Temple's bound for Li₃HeH₃¹³⁺ as a piece of the simple cubic lattice

Nuclei 1–7, of charges 3, 1, 2, 1, 3, 3, 1, are fixed at (0,0,1), (0,1,1), (1,0,0), (1,1,0), (1,1,1), (2,0,1) and (2,1,1). An electron in ℝ³, at distances r₁, …, r₇ from them, has H = −½Δ − 3/r₁ − 1/r₂ − 2/r₃ − 1/r₄ − 3/r₅ − 3/r₆ − 1/r₇ in atomic units. We enclose its ground energy E from a trial function's mean ⟨H⟩ and variance σ².

Bounds are rounded outwards (lower ones down, upper ones up), and gaps come from the printed numbers. Each basis's ⟨H⟩ and Eckart's numerator are rounded up, and ρ and Eckart's denominator down.

The point group Cs makes the sites within {1,6} and {2,7} equivalent. The distances, which the sums use unrounded, are
site | to 1 | to 2 | to 3 | to 4 | to 5 | to 6 | to 7 | others' charge/distance, summed | ⟨H⟩ in its 1s orbital
1 | 0 | 1 | 1.41 | 1.73 | 1.41 | 2 | 2.24 | 7.06 | −11.5
2 | 1 | 0 | 1.73 | 1.41 | 1 | 2.24 | 2 | 9.70 | −8.30
3 | 1.41 | 1.73 | 0 | 1 | 1.41 | 1.41 | 1.73 | 8.52 | −10.4
4 | 1.73 | 1.41 | 1 | 0 | 1 | 1.73 | 1.41 | 9.88 | −8.53
5 | 1.41 | 1 | 1.41 | 1 | 0 | 1.41 | 1 | 8.66 | −13.1

The ground state has no node, so the group leaves it unchanged, and all trial functions below are invariant too. If ρ is at most the next level of that symmetry, then ⟨(H−E)(H−ρ)⟩ ≥ 0, so E ≥ ⟨H⟩ − σ²/(ρ − ⟨H⟩) once ⟨H⟩ < ρ. Birman–Schwinger with N Sturmian shells on each of the 7 sites and a bounded tail certifies these floors under the first three such levels:
N | lowest | second | third | time
2 | −22.3 | −22.3 | −18.1 | 30 ms
4 | −14.7 | −13.9 | −11.3 | 50 ms
6 | −13.8 | −12.2 | −10.6 | 0.1 s
8 | −13.6 | −11.9 | −10.5 | 0.6 s
10 | −13.55 | −11.73 | −10.37 | 2.6 s
So take ρ = −11.8.

As a first trial function u, add up
e^(−rᵢ²) + 2e^(−8rᵢ²) for i = 1,6;
e^(−8r₃²);
4e^(−r₅²) + 10e^(−8r₅²).
With T = −½Δ and V = T − H, normalized u has ⟨T⟩ = 2.80, ⟨V⟩ = 15.67, ‖Tu‖² = 33.4, 2⟨Tu,Vu⟩ = 142.1 and ⟨V²⟩ = 295.2. So ⟨H⟩ is in [−12.88, −12.87] and σ² = ‖Hu‖² − ⟨H⟩² ≈ 33.4 − 142.1 + 295.2 − 165.7, from unrounded integrals, is at most 20.8, which gives E ≥ −12.88 − 20.8/1.07 ≥ −32.4.

Now give each site Gaussians with exponents 0.2×2.5ʲ, j = 0–31 for s, 1–10 for p, 1–6 for d and 2–4 for f, and keep their combinations of that symmetry; the interval integrals take 19 s. Temple uses the Ritz vector, and Lehmann's bound is Temple's maximized over the basis, which grows in j or in angular momentum, whichever gives the smaller σ². The split is the percentage of σ² within 0.04 of a site, from 0.04 to 0.4, and beyond 0.4 (uncertified).
basis | size | ⟨H⟩ | σ² ≤ | split | Temple | Lehmann | its gap/(−E)
s, j≤3 | 20 | −12.89 | 20.0 | 35/51/14 | −31.3 | −28.2 | 113%
s, j≤6 | 35 | −13.29 | 15.3 | 80/13/7 | −23.6 | −21.1 | 58%
s, j≤10 | 55 | −13.30 | 4.11 | 68/6/26 | −16.1 | −15.9 | 19%
s, j≤15 | 80 | −13.306 | 1.63 | 19/16/65 | −14.39 | −14.21 | 6.7%
sp, j≤15 | 200 | −13.486 | 0.364 | 74/4/22 | −13.71 | −13.69 | 1.5%
sp, j≤20 | 225 | −13.4863 | 0.125 | 24/12/64 | −13.561 | −13.550 | 0.47%
spd, j≤20 | 339 | −13.4920 | 0.0336 | 82/5/13 | −13.512 | −13.511 | 0.14%
spd, j≤25 | 364 | −13.49208 | 0.00919 | 34/18/48 | −13.4976 | −13.4964 | 0.032%
spdf, j≤25 | 442 | −13.49221 | 0.00350 | 80/6/14 | −13.4943 | −13.4942 | 0.015%
spdf, j≤31 | 472 | −13.492216 | 0.000944 | 25/22/53 | −13.49278 | −13.49265 | 0.0032%
In the last row Temple's bound is 0.000944/1.69 ≈ 0.00056 under ⟨H⟩, and beats the Sturmian floor −13.55.

Raising the top exponent from 49 to 1907 divides σ² by 3.7 and lifts Temple's bound by 7.5, while the unrounded ⟨H⟩ moves by 0.01. A missing cusp costs variance in proportion to (charge × ψ)² at the site. The best ψ has |ψ| = 0.56 at {1,6}, |ψ| = 0.22 at {2,7}, |ψ| = 0.27 at {3}, |ψ| = 0.24 at {4} and |ψ| = 2.5 at {5}, which, counting every site, predicts shares of 9%, <1%, <1%, <1% and 90%; within 0.04 of the sites, the row spd, j≤20 has 10%, <1%, 1%, <1% and 89%.

Leaving out some of the 472 functions moves the two unrounded bounds as follows:
left out | ⟨H⟩ rises by | Lehmann falls by
j>10 | 5.0×10⁻⁵ | 1.2
exponents up to 0.5 | 6.5×10⁻⁶ | 7.7×10⁻⁵
p | 0.0072 | 0.098
d | 0.0024 | 0.020
f | 0.00014 | 0.0022
those on {1,6} | 0.040 | 0.033
those on {2,7} | 0.0018 | 0.047
those on {3} | 0.0035 | 0.027
those on {4} | 0.00094 | 0.027
those on {5} | 0.38 | 0.66

The second level's floor from N = 4, −13.9, is under E itself and can't serve as ρ. With ρ = −12.2 from N = 6, Temple's last gap would be 0.00073 in place of 0.00056. Lehmann's method with two levels under ρ = −10.4 gives E ≥ −13.49246. Its floor for the second level of this symmetry, with the second Ritz value, puts that level in [−11.60765, −11.60714], which is [1.88456, 1.88532] above E. By Eckart's inequality, at most (⟨H⟩ − E)/(ρ − E) ≤ 0.00025/1.69 ≤ 0.00015 of the last Ritz vector's squared norm lies outside the true state. Altogether −13.49246 ≤ E ≤ −13.492216.